The binding threshold of a well with an algebraic tail in three dimensions

(a) A particle in three dimensions has H = −∇² + V with V = gP and P = 1/(1 + r²) − 3/(1 + r²)³ (ħ²/2m = 1). Enclose the coupling g* > 0 above which it has a negative level with angular momentum ℓ = 1.
(b) As in (a), with ℓ = 2.

Bounds are rounded outwards (lower ones down, upper ones up). Gaps and percentages come from the rounded numbers as printed.

(a) Writing ψ = rYf(r), with Y a spherical harmonic, makes f a radial function in 5 dimensions, with ∇²f = f″ + 4f′/r and weight r⁴. Put y = 1/(1 + r²) ∈ (0, 1], so that y′ = −2ry², r² = 1/y − 1 and P = y − 3y³. For real W(r), integrating ‖f′ + Wf‖² by parts gives H = A†A + U, with A = d/dr + W and U = V + div W − W², where div W = W′ + 4W/r. As A†A ≥ 0, H ≥ inf U, and a number lies under U if the difference can be written with no negative term. If U ≥ 0 at some g, nothing binds there or at any smaller g.

At g = 26, W = r(6y + 5y²) has
  div W = 18y + 17y² + 20y³ and W² = 36y + 24y² − 35y³ − 25y⁴
  U = 8y − 7y² − 23y³ + 25y⁴ = 25y²(y − 2/3)² + (31/3)y(y − 163/186)² + 215y/3348 ≥ 0
so g* ≥ 26.

Take f = φ = y⁵. Averaging over the normalized φ², ⟨yⁿ⁺¹⟩/⟨yⁿ⟩ = (2n + 15)/(2(n + 10)), so ⟨y⟩ = 3/4, ⟨y²⟩ = 51/88 and ⟨y³⟩ = 323/704. Then
  kinetic = ⟨100y − 100y²⟩ = 75 − 1275/22 = 375/22
  potential/g = ⟨y − 3y³⟩ = 3/4 − 969/704 = −441/704
so it binds once g > (375/22)/(441/704) = 4000/147, and g* ≤ 4000/147 < 27.22.

So 26.00 ≤ g* ≤ 27.22, a gap of 4.5% of g* itself. Numerically (uncertified) g* ≈ 27.146. On the same scale the lower bound misses it by 4.2%, and the upper by 0.27%.

(b) Writing ψ = r²Yf(r), with Y a spherical harmonic, makes f a radial function in 7 dimensions, with ∇²f = f″ + 6f′/r and weight r⁶. For real W(r), integrating ‖f′ + Wf‖² by parts gives H = A†A + U, with A = d/dr + W and U = V + div W − W², where div W = W′ + 6W/r.

At g = 29, W = 25ry/3 has
  div W = 125y/3 + 50y²/3 and W² = 625y/9 − 625y²/9
  U = 11y/9 + 775y²/9 − 87y³ = y(1 − y)(8/9 + 87y) + y/3 ≥ 0
so g* ≥ 29.

At g = 56, W = r(10y + 13y²/2) has
  div W = 50y + 79y²/2 + 26y³ and W² = 100y + 30y² − 351y³/4 − 169y⁴/4
  U = 6y + 19y²/2 − 217y³/4 + 169y⁴/4 = y(y − 3/4)²(73/8 + 169y/4) + y(111/128 − 37y/64) ≥ 0
so g* ≥ 56.

Take f = φ = y⁸. Averaging over the normalized φ², ⟨yⁿ⁺¹⟩/⟨yⁿ⟩ = (2n + 25)/(2(n + 16)), so ⟨y⟩ = 25/32, ⟨y²⟩ = 675/1088 and ⟨y³⟩ = 2175/4352. Then
  kinetic = ⟨256y − 256y²⟩ = 200 − 2700/17 = 700/17
  potential/g = ⟨y − 3y³⟩ = 25/32 − 6525/4352 = −3125/4352
so it binds once g > (700/17)/(3125/4352) = 7168/125, and g* ≤ 7168/125 < 57.35.

So 56.00 ≤ g* ≤ 57.35, a gap of 2.4% of g* itself. Numerically (uncertified) g* ≈ 57.072. On the same scale the lower bounds 29.00 and 56.00 miss it by 49% and 1.9%, and the upper by 0.49%.